A lower bound worked in full for 1,4-azaborine (C₄H₆BN), (4e, 4o)

The model geometry is planar C2v, with these bond lengths in Å: B–C1, B–C4 1.52; C1–C2, C3–C4 1.35; C2–N, C3–N 1.36; B–H1 1.17; C1–H2, C4–H6 1.08; C2–H3, C3–H5 1.08; N–H4 1.01. Angles: C4–B–C1 113°, C2–C1–B 120°, H2–C1–B 124°, H3–C2–C1 124°. H is the Coulomb Hamiltonian of 4 electrons in the 4 natural orbitals of a ¹A₁ CASSCF/6-31G solution, with 19 inner orbitals (11 a₁, 1 b₁, 7 b₂) kept full.

Orbitals (C2v labels; main atomic weights):
1 (b₁): π(B–C, C–C); C1/C4 2p 58%, C2/C3 2p 23%
2 (a₂): π(C–C); C2/C3 2p 56%, C1/C4 2p 44%
3 (a₂): π*(C–C); C1/C4 2p 56%, C2/C3 2p 44%
4 (b₁): π*(C–C, C–N); C2/C3 2p 58%, C1/C4 2p 23%

With E_pq = Σ_σ a†_pσ a_qσ, and leaving out the constant energy of the nuclei and inner orbitals, H = Σ h_pq E_pq + ½ Σ (pq|rs)(E_pq E_rs − δ_qr E_ps). The integrals below, rounded to whole millihartrees (mEh), define this finite model, whose lower bounds say nothing about the continuum. Those not related to them by permutation symmetry are zero.
h₁₁ = −1190, h₂₂ = −1187, h₃₃ = −923, h₄₄ = −834, h₁₄ = −41, h₂₃ = −15
(11|11) = 317, (22|22) = 326, (33|33) = 338, (44|44) = 345, (11|22) = 306, (11|33) = 315, (11|44) = 293, (22|33) = 325, (22|44) = 324, (33|44) = 325
(12|12) = 105, (13|13) = 62, (14|14) = 56, (23|23) = 78, (24|24) = 64, (34|34) = 119
(11|14) = 28, (11|23) = 32, (12|13) = 40, (12|24) = −21, (12|34) = 106, (13|24) = 45, (13|34) = 28, (14|22) = −9, (14|23) = 64, (14|33) = 9, (14|44) = −29, (22|23) = −10, (23|33) = 9, (23|44) = −34, (24|34) = −37

Enclose its lowest singlet energy E by a trial state and a certificate short enough to check.

Energy bounds are rounded outwards (lower ones down, upper ones up), and floors on eigenvalues and the certificate's constant are rounded down. Gaps come from the printed energies.

The determinant Φ with occupations |2200⟩ has E₀ = 2h₁₁ + 2h₂₂ + (11|11) + (22|22) + 4(11|22) − 2(12|12) = −3097. These orthogonal functions have its spin:
E₃₂²Φ/2, with coupling to Φ (23|23) = 78, lies −2h₂₂ + 2h₃₃ − (22|22) + (33|33) − 4(11|22) + 4(11|33) + 2(12|12) − 2(13|13) = 662 above it
E₃₂E₄₁Φ, with squared norm 4 and coupling to Φ −2(13|24) + 4(14|23) = 166
E₃₁²Φ/2, with coupling to Φ (13|13) = 62
E₄₂²Φ/2, with coupling to Φ (24|24) = 64
E₄₁²Φ/2, with coupling to Φ (14|14) = 56
On Φ and these, H − E₀ has the lower triangle [0; 78, 662; 166, 44, 3240; 62, 105, −302, 685; 64, 119, −302, 0, 771; 56, 0, 44, 119, 105, 894]. The coefficients 1, −0.08, −0.06, −0.1, −0.09, −0.04 give E ≤ −3097 − 31.5241/1.0405 ≤ −3127.29. Full CI, which is numerically exact, gives E ≤ −3141.995, so the correlation energy E₀ − E is 44.995 mEh.

On 4 electrons, H is a sum over pairs of K = (h + h′)/3 + v, where h and h′ act on the pair's two electrons and v is their repulsion. A singlet has on average 3 singlet and 3 triplet pairs. Each costs at least K's lowest eigenvalue for its spin (the D condition). The normalized pair 11 has 2×(−1190)/3 + 317 = −476.3, and 12 has (−1190 − 1187)/3 + 306 ± 105. Here are K's blocks, as rounded lower triangles, each with a floor on its eigenvalues that was proved by exact elimination.
Singlet 11, 14, 22, 23, 33, 44: [−476.3; 20.3, −325.7; 105.0, −29.7, −465.3; 56.6, 151.0, −21.2, −300.3; 62.0, 39.6, 78.0, 5.7, −277.3; 56.0, −60.3, 64.0, −52.3, 119.0, −211.0] ≥ −587.9
Singlet 12, 13, 24, 34: [−381.3; 67.0, −327.3; −43.7, 170.0, −285.7; 109.0, 23.3, −76.0, −141.7] ≥ −522.4
Triplet 12, 13, 24, 34: [−591.3; −13.0, −451.3; 1.7, 42.0, −413.7; −19.0, 32.7, −2.0, −379.7] ≥ −593.9
Triplet 14, 23: [−437.7; 61.0, −456.3] ≥ −508.8
So E ≥ −3×587.9 − 3×593.9 = −3545.4, a gap of 897% of the correlation energy.

Holes give the Q condition. The full shell has the Fock elements F₁₁ = −1190 + 317 + 2×306 − 105 + 2×315 − 62 + 2×293 − 56 = 732, F₂₂ = −1187 + 326 + 2×306 − 105 + 2×325 − 78 + 2×324 − 64 = 802, F₃₃ = −923 + 338 + 2×315 − 62 + 2×325 − 78 + 2×325 − 119 = 1086, F₄₄ = −834 + 345 + 2×293 − 56 + 2×324 − 64 + 2×325 − 119 = 1156, F₁₄ = −49 and F₂₃ = −23, and the energy tr(h + F) = −358. Its 4 holes have −F for h and the same repulsion, and form 3 singlet and 3 triplet pairs.
Singlet 11, 14, 22, 23, 33, 44: [−171.0; 62.7, −280.3; 105.0, −29.7, −208.7; 56.6, 151.0, −3.3, −226.3; 62.0, 39.6, 78.0, 23.6, −386.0; 56.0, −17.9, 64.0, −52.3, 119.0, −425.7] ≥ −538.1
Singlet 12, 13, 24, 34: [−100.3; 79.7, −229.0; −13.7, 170.0, −264.7; 109.0, 53.3, −63.3, −303.3] ≥ −461.3
Triplet 12, 13, 24, 34: [−310.3; −0.3, −353.0; −28.3, 42.0, −392.7; −19.0, 2.7, 10.7, −541.3] ≥ −543.4
Triplet 14, 23: [−392.3; 61.0, −382.3] ≥ −448.6
So E ≥ −358 − 3×538.1 − 3×543.4 = −3602.5, a gap of 1023%.

Subtracting squares first does better. Let γ_pq = ⟨E_pq⟩ and Γ_pq,rs = Σ_στ ⟨a†_pσ a†_qτ a_sτ a_rσ⟩ = Γ_qp,sr = Γ_rs,pq in a real state, so that ⟨H⟩ = Σ h_pq γ_pq + ½ Σ (pr|qs) Γ_pq,rs. ‖B‖² is ⟨B†B⟩ summed over any spin components, P†_pq = a†_p↑a†_q↓ + a†_q↑a†_p↓ (one term if p = q), and σ_pq = a†_p σ a_q with Pauli's matrices.
s₁ = ‖P†₁₂ + 0.36P†₁₃ + 0.17P†₃₄ − 0.07P†₂₄‖² = 2.3268 − 1.1296γ₁₁ − 1.0049γ₂₂ − 0.1585γ₃₃ − 0.0338γ₄₄ + 0.0176γ₁₄ − 0.6962γ₂₃ + Γ₁₂,₁₂ + Γ₁₂,₂₁ + 0.1296Γ₁₃,₁₃ + 0.1296Γ₁₃,₃₁ + 0.0049Γ₂₄,₂₄ + 0.0049Γ₂₄,₄₂ + 0.0289Γ₃₄,₃₄ + 0.0289Γ₃₄,₄₃ + 0.72Γ₁₂,₁₃ − 0.14Γ₁₂,₂₄ + 0.72Γ₁₂,₃₁ + 0.34Γ₁₂,₃₄ − 0.14Γ₁₂,₄₂ + 0.34Γ₁₂,₄₃ − 0.0504Γ₁₃,₂₄ + 0.1224Γ₁₃,₃₄ − 0.0504Γ₁₃,₄₂ + 0.1224Γ₁₃,₄₃ − 0.0238Γ₂₄,₃₄ − 0.0238Γ₂₄,₄₃
s₂ = ‖P†₂₂ + 0.98P†₁₁ + 0.23P†₃₃ + 0.16P†₄₄‖² = 2.0389 − 0.9604γ₁₁ − γ₂₂ − 0.0529γ₃₃ − 0.0256γ₄₄ + 0.4802Γ₁₁,₁₁ + 0.5Γ₂₂,₂₂ + 0.02645Γ₃₃,₃₃ + 0.0128Γ₄₄,₄₄ + 0.98Γ₁₁,₂₂ + 0.2254Γ₁₁,₃₃ + 0.1568Γ₁₁,₄₄ + 0.23Γ₂₂,₃₃ + 0.16Γ₂₂,₄₄ + 0.0368Γ₃₃,₄₄
s₃ = ‖σ₁₂ + 0.74σ₂₄ + 0.46σ₂₁ − 0.32σ₁₃‖² = 0.6348γ₁₁ + 3γ₂₂ + 0.3072γ₃₃ + 1.6428γ₄₄ + 2.0424γ₁₄ − 1.92γ₂₃ − 2.4232Γ₁₂,₁₂ − 1.2116Γ₁₂,₂₁ − 0.2048Γ₁₃,₁₃ − 0.1024Γ₁₃,₃₁ − 1.0952Γ₂₄,₂₄ − 0.5476Γ₂₄,₄₂ − 2.76Γ₁₁,₂₂ + 0.8832Γ₁₁,₂₃ + 1.28Γ₁₂,₁₃ − 0.6808Γ₁₂,₂₄ + 0.64Γ₁₂,₃₁ − 1.3616Γ₁₂,₄₂ − 4.44Γ₁₄,₂₂ + 0.9472Γ₁₄,₂₃ + 0.4736Γ₁₄,₃₂
s₄ = ‖E₂₃ + 0.59E₁₄ + 0.25E₃₂ + 0.23E₄₁‖² = 0.0529γ₁₁ + 0.0625γ₂₂ + γ₃₃ + 0.3481γ₄₄ + 0.401Γ₁₄,₄₁ + 1.0625Γ₂₃,₃₂ + 0.2714Γ₁₁,₄₄ + 0.755Γ₁₂,₄₃ + 1.295Γ₁₃,₄₂ + 0.5Γ₂₂,₃₃
s₅ = ‖E₁₃ + 0.51E₄₃ + 0.4E₂₁ + 0.09E₃₁‖² = 0.1681γ₁₁ + 1.2601γ₃₃ + 0.16Γ₁₂,₂₁ + 1.0081Γ₁₃,₃₁ + 0.2601Γ₃₄,₄₃ + 0.8Γ₁₁,₂₃ + 0.18Γ₁₁,₃₃ + 0.072Γ₁₂,₃₁ + 1.02Γ₁₃,₃₄ + 0.408Γ₁₄,₂₃ + 0.0918Γ₁₄,₃₃
s₆ = ‖P†₂₃ + 0.7P†₁₄ + 0.54P†₁₁‖² = 3.2716 − 0.7816γ₁₁ − γ₂₂ − γ₃₃ − 0.49γ₄₄ − 0.756γ₁₄ + 0.1458Γ₁₁,₁₁ + 0.49Γ₁₄,₁₄ + 0.49Γ₁₄,₄₁ + Γ₂₃,₂₃ + Γ₂₃,₃₂ + 0.756Γ₁₁,₁₄ + 1.08Γ₁₁,₂₃ + 1.4Γ₁₄,₂₃ + 1.4Γ₁₄,₃₂
s₇ = ‖P†₁₃ + 0.93P†₂₄ − 0.28P†₁₂ − 0.06P†₃₄‖² = 3.8938 − 1.0784γ₁₁ − 0.9433γ₂₂ − 1.0036γ₃₃ − 0.8685γ₄₄ + 0.6408γ₁₄ + 0.6716γ₂₃ + 0.0784Γ₁₂,₁₂ + 0.0784Γ₁₂,₂₁ + Γ₁₃,₁₃ + Γ₁₃,₃₁ + 0.8649Γ₂₄,₂₄ + 0.8649Γ₂₄,₄₂ + 0.0036Γ₃₄,₃₄ + 0.0036Γ₃₄,₄₃ − 0.56Γ₁₂,₁₃ − 0.5208Γ₁₂,₂₄ − 0.56Γ₁₂,₃₁ + 0.0336Γ₁₂,₃₄ − 0.5208Γ₁₂,₄₂ + 0.0336Γ₁₂,₄₃ + 1.86Γ₁₃,₂₄ − 0.12Γ₁₃,₃₄ + 1.86Γ₁₃,₄₂ − 0.12Γ₁₃,₄₃ − 0.1116Γ₂₄,₃₄ − 0.1116Γ₂₄,₄₃
s₈ = ‖σ₂₄ + 0.67σ₁₃ − 0.18σ₃₁ − 0.17σ₄₂‖² = 0.0972γ₁₁ + 0.0867γ₂₂ + 1.3467γ₃₃ + 3γ₄₄ − 0.9626Γ₁₃,₁₃ − 0.4813Γ₁₃,₃₁ − 2.0578Γ₂₄,₂₄ − 1.0289Γ₂₄,₄₂ + 0.7236Γ₁₁,₃₃ + 0.5878Γ₁₂,₃₄ + 1.1756Γ₁₂,₄₃ − 2.8024Γ₁₄,₂₃ − 1.4012Γ₁₄,₃₂ + 1.02Γ₂₂,₄₄
s₉ = ‖P†₂₄ − 0.83P†₁₃ + 0.36P†₁₂ + 0.05P†₃₄‖² = 3.642 − 0.8185γ₁₁ − 1.1296γ₂₂ − 0.6914γ₃₃ − 1.0025γ₄₄ − 0.637γ₁₄ + 0.4976γ₂₃ + 0.1296Γ₁₂,₁₂ + 0.1296Γ₁₂,₂₁ + 0.6889Γ₁₃,₁₃ + 0.6889Γ₁₃,₃₁ + Γ₂₄,₂₄ + Γ₂₄,₄₂ + 0.0025Γ₃₄,₃₄ + 0.0025Γ₃₄,₄₃ − 0.5976Γ₁₂,₁₃ + 0.72Γ₁₂,₂₄ − 0.5976Γ₁₂,₃₁ + 0.036Γ₁₂,₃₄ + 0.72Γ₁₂,₄₂ + 0.036Γ₁₂,₄₃ − 1.66Γ₁₃,₂₄ − 0.083Γ₁₃,₃₄ − 1.66Γ₁₃,₄₂ − 0.083Γ₁₃,₄₃ + 0.1Γ₂₄,₃₄ + 0.1Γ₂₄,₄₃

In ⟨H⟩ − 119.2s₁ − 127.1s₂ − 9s₃ − 43s₄ − 43s₅ − 34.7s₆ − 21.4s₇ − 8s₈ − 3s₉, these coefficients change:
constant: −2.3268×119.2 − 2.0389×127.1 − 3.2716×34.7 − 3.8938×21.4 − 3.642×3 ≥ −744.28
γ₁₁: −1190 + 1.1296×119.2 + 0.9604×127.1 − 0.6348×9 − 0.0529×43 − 0.1681×43 + 0.7816×34.7 + 1.0784×21.4 − 0.0972×8 + 0.8185×3 ≈ −896.62
γ₂₂: −1187 + 1.0049×119.2 + 127.1 − 3×9 − 0.0625×43 + 34.7 + 0.9433×21.4 − 0.0867×8 + 1.1296×3 ≈ −912.22
γ₃₃: −923 + 0.1585×119.2 + 0.0529×127.1 − 0.3072×9 − 43 − 1.2601×43 + 34.7 + 1.0036×21.4 − 1.3467×8 + 0.6914×3 ≈ −949.85
γ₄₄: −834 + 0.0338×119.2 + 0.0256×127.1 − 1.6428×9 − 0.3481×43 + 0.49×34.7 + 0.8685×21.4 − 3×8 + 1.0025×3 ≈ −841.87
γ₁₄: −82 − 0.0176×119.2 − 2.0424×9 + 0.756×34.7 − 0.6408×21.4 + 0.637×3 ≈ −88.05
γ₂₃: −30 + 0.6962×119.2 + 1.92×9 − 0.6716×21.4 − 0.4976×3 ≈ 54.4
Γ₁₁,₁₁: 158.5 − 0.4802×127.1 − 0.1458×34.7 ≈ 92.41
Γ₁₂,₁₂: 306 − 119.2 + 2.4232×9 − 0.0784×21.4 − 0.1296×3 ≈ 206.54
Γ₁₂,₂₁: 105 − 119.2 + 1.2116×9 − 0.16×43 − 0.0784×21.4 − 0.1296×3 ≈ −12.24
Γ₁₃,₁₃: 315 − 0.1296×119.2 + 0.2048×9 − 21.4 + 0.9626×8 − 0.6889×3 ≈ 285.63
Γ₁₃,₃₁: 62 − 0.1296×119.2 + 0.1024×9 − 1.0081×43 − 21.4 + 0.4813×8 − 0.6889×3 ≈ −15.49
Γ₁₄,₁₄: 293 − 0.49×34.7 ≈ 276
Γ₁₄,₄₁: 56 − 0.401×43 − 0.49×34.7 ≈ 21.75
Γ₂₂,₂₂: 163 − 0.5×127.1 = 99.45
Γ₂₃,₂₃: 325 − 34.7 = 290.3
Γ₂₃,₃₂: 78 − 1.0625×43 − 34.7 ≈ −2.39
Γ₂₄,₂₄: 324 − 0.0049×119.2 + 1.0952×9 − 0.8649×21.4 + 2.0578×8 − 3 ≈ 328.23
Γ₂₄,₄₂: 64 − 0.0049×119.2 + 0.5476×9 − 0.8649×21.4 + 1.0289×8 − 3 ≈ 55.07
Γ₃₃,₃₃: 169 − 0.02645×127.1 ≈ 165.64
Γ₃₄,₃₄: 325 − 0.0289×119.2 − 0.0036×21.4 − 0.0025×3 ≈ 321.47
Γ₃₄,₄₃: 119 − 0.0289×119.2 − 0.2601×43 − 0.0036×21.4 − 0.0025×3 ≈ 104.29
Γ₄₄,₄₄: 172.5 − 0.0128×127.1 ≈ 170.87
Γ₁₁,₁₄: 56 − 0.756×34.7 ≈ 29.77
Γ₁₁,₂₂: 105 − 0.98×127.1 + 2.76×9 ≈ 5.28
Γ₁₁,₂₃: 80 − 0.8832×9 − 0.8×43 − 1.08×34.7 ≈ 0.18
Γ₁₁,₃₃: 62 − 0.2254×127.1 − 0.18×43 − 0.7236×8 ≈ 19.82
Γ₁₁,₄₄: 56 − 0.1568×127.1 − 0.2714×43 ≈ 24.4
Γ₁₂,₁₃: 64 − 0.72×119.2 − 1.28×9 + 0.56×21.4 + 0.5976×3 ≈ −19.57
Γ₁₂,₂₄: −42 + 0.14×119.2 + 0.6808×9 + 0.5208×21.4 − 0.72×3 ≈ −10.2
Γ₁₂,₃₁: 80 − 0.72×119.2 − 0.64×9 − 0.072×43 + 0.56×21.4 + 0.5976×3 ≈ −0.9
Γ₁₂,₃₄: 90 − 0.34×119.2 − 0.0336×21.4 − 0.5878×8 − 0.036×3 ≈ 43.94
Γ₁₂,₄₂: −18 + 0.14×119.2 + 1.3616×9 + 0.5208×21.4 − 0.72×3 ≈ 19.93
Γ₁₂,₄₃: 128 − 0.34×119.2 − 0.755×43 − 0.0336×21.4 − 1.1756×8 − 0.036×3 ≈ 44.78
Γ₁₃,₂₄: 212 + 0.0504×119.2 − 1.86×21.4 + 1.66×3 ≈ 183.18
Γ₁₃,₃₄: 56 − 0.1224×119.2 − 1.02×43 + 0.12×21.4 + 0.083×3 ≈ 0.37
Γ₁₃,₄₂: 128 + 0.0504×119.2 − 1.295×43 − 1.86×21.4 + 1.66×3 ≈ 43.5
Γ₁₃,₄₃: 18 − 0.1224×119.2 + 0.12×21.4 + 0.083×3 ≈ 6.23
Γ₁₄,₂₂: −42 + 4.44×9 = −2.04
Γ₁₄,₂₃: 212 − 0.9472×9 − 0.408×43 − 1.4×34.7 + 2.8024×8 ≈ 159.77
Γ₁₄,₃₂: 90 − 0.4736×9 − 1.4×34.7 + 1.4012×8 ≈ 48.37
Γ₁₄,₃₃: 56 − 0.0918×43 ≈ 52.05
Γ₂₂,₃₃: 78 − 0.23×127.1 − 0.5×43 ≈ 27.27
Γ₂₂,₄₄: 64 − 0.16×127.1 − 1.02×8 ≈ 35.5
Γ₂₄,₃₄: −68 + 0.0238×119.2 + 0.1116×21.4 − 0.1×3 ≈ −63.07
Γ₂₄,₄₃: −74 + 0.0238×119.2 + 0.1116×21.4 − 0.1×3 ≈ −69.07
Γ₃₃,₄₄: 119 − 0.0368×127.1 ≈ 114.32
Sharing each, unrounded, among its equal moments gives new integrals, and a new K.
Singlet 11, 14, 22, 23, 33, 44: [−412.93; 0.30, −281.75; 5.28, −1.44, −409.25; 0.12, 104.07, −1.32, −332.78; 19.82, 36.81, 27.27, 25.55, −301.96; 24.40, −61.77, 35.50, −52.33, 114.32, −219.50] ≥ −416.72
Singlet 12, 13, 24, 34: [−408.65; −1.17, −345.36; −9.81, 113.34, −201.41; 44.36, −11.38, −57.01, −171.49] ≥ −416.72
Triplet 12, 13, 24, 34: [−384.16; −0.27, −314.37; −0.39, 69.84, −311.54; −0.42, 11.74, 12.07, −380.06] ≥ −384.23
Triplet 14, 23: [−325.26; 55.70, −328.00] ≥ −382.35
So E ≥ −744.28 − 3×416.72 − 3×384.23 = −3147.13, a gap of 11%, and with the short trial state −3147.13 ≤ E ≤ −3127.29.

What each square buys, with the weights optimized afresh each time:
square | E ≥ with those up to it | E ≥ with all but it
s₁ | −3363 | −3347
s₂ | −3210.4 | −3340.6
s₃ | −3192.4 | −3183.5
s₄ | −3184.0 | −3176.1
s₅ | −3163.4 | −3174.7
s₆ | −3154.3 | −3161.0
s₇ | −3152.4 | −3152.9
s₈ | −3147.6 | −3152.4
s₉ | −3146.7 | −3147.6

A semidefinite program over all squares of aa, a†a† and a†a (DQG) certifies −3143.219 (a gap of 2.7%, in 0.02 s). Adding T1 and T2′, the sums of two squares of cubic operators whose three-electron terms cancel, gives −3141.996 (exact but for rounding).